Stretching zero-point energy of AlCN

Consider the 2 bonds of AlCN, leaving out all other motion: 1 is C–Al (2.031 Å, a = 1.43 Å⁻¹); 2 is C–N (1.158 Å, a = 2.16 Å⁻¹). With Δrᵢ a bond's extension and aᵢ its Morse parameter, let xᵢ = aᵢΔrᵢ ∈ ℝ, pᵢ = −i∂/∂xᵢ and yᵢ = 1 − exp(−xᵢ). Wilson's kinetic matrix and B3LYP/def2-TZVPP force constants, rounded and without couplings under 0.4%, give symmetric matrices g and f. In cm⁻¹, H = p·gp + y·fy, with

p·gp = 4.15p₁² + 12.2p₂² − 8.7p₁p₂,
y·fy = 20300y₁² + 102000y₂² − 700y₁y₂.

Bound its lowest eigenvalue E. All claims are about this model, not about experiment.

Bounds, including any figure marked "at least" or "at most", are rounded outwards (lower ones down, upper ones up); within lower bounds, ε and d·η/2 are rounded up, and the bonds' energies down, while the full N is shrunk slightly. The percentages below come from the printed numbers.

Uncoupled, each bond would be a Morse oscillator with energy √(gᵢᵢfᵢᵢ) − gᵢᵢ/4, in all 289.212 + 1112.477 = 1401.689. Since |2gᵢⱼpᵢpⱼ| ≤ ε(gᵢᵢpᵢ² + gⱼⱼpⱼ²) for ε = |gᵢⱼ|/√(gᵢᵢgⱼⱼ), and likewise for f, paying for the cross terms leaves the shares (0.388, 0.388) of the gᵢᵢ and (0.992, 0.992) of the fᵢᵢ. So E ≥ 179.66 + 690.88 = 870.54, and with one quantum in bond 1 the next level is at least 1227.47.

Completing a square with any vector field F(x) gives p·gp ≥ div F − F·g⁻¹F. Take F = N(y − η) for a matrix N with diagonal d, so that div F = Σdᵢ(1 − yᵢ), and put η = f⁻¹d/2. What remains is a quadratic form, and

E ≥ tr N − d·η/2 whenever f − Nᵀg⁻¹N ⪰ 0.

For N = diag(109, 836.1) that matrix has the pivots 15700, 0.868, and E ≥ 945.1 − 1.87. The choice N = √(gf) makes the matrix vanish. Its trace is half the sum of the harmonic frequencies 452.9, 2263.1, which before their rounding is at least 1357.988. It has d = (251.84, 1106.15) and η = (0.00630, 0.00544), whose unrounded values give d·η/2 ≤ 3.804. A rounded version that passes the test exactly is N = [251.83, −327.8; −68.17, 1106.15], which gives 1354.176.

From above, take the product of exp(−bᵢ(1 − mᵢ)xᵢ + bᵢyᵢ), with b = (69.94, 91.44) and means ⟨y⟩ = m = (0.00724, 0.00549). Its energy is 698.80 (kinetic) + 698.75 (variances) + 4.11 (m·fm). Ritz's method multiplies it by polynomials in y. Each distance below is to the best opposite bound, 1354.184 or 1354.259, relative to the anharmonic correction 3.804.

method | bound | distance | time
N diagonal | ≥ 943.23 | 10800% | 30 ms
N full (4 entries) | ≥ 1354.184 | 2.0% | 2 ms
degree 0 (1 function) | ≤ 1401.7 | 1250% | 10 ms
degree 2 (6 functions) | ≤ 1356.9 | 71% | 10 ms
degree 4 (15 functions) | ≤ 1354.44 | 6.7% | 20 ms
degree 6 (28 functions) | ≤ 1354.272 | 2.3% | 20 ms
degree 8 (45 functions) | ≤ 1354.259 | 2.0% | 20 ms

Temple's inequality cannot start, since 1227.47 is 127 below the trial energy. So 1354.184 ≤ E ≤ 1354.259 for AlCN, and the uncoupled value is too high by at least 47.

Relative to the diagonal, bonds 1 and 2 are coupled by −0.611 in g and −0.008 in f, and their y's have correlation −0.274 in the Ritz state. Ignoring it costs at most 420 from below (N diagonal) and at most 48 from above (a product).

Gaps and ratios use the printed bounds unless stated. Intermediate decimals and uncertified values are each rounded from full precision. The final lower bound is that of the full N, kept to eight decimals. The rounded N that is printed proves less.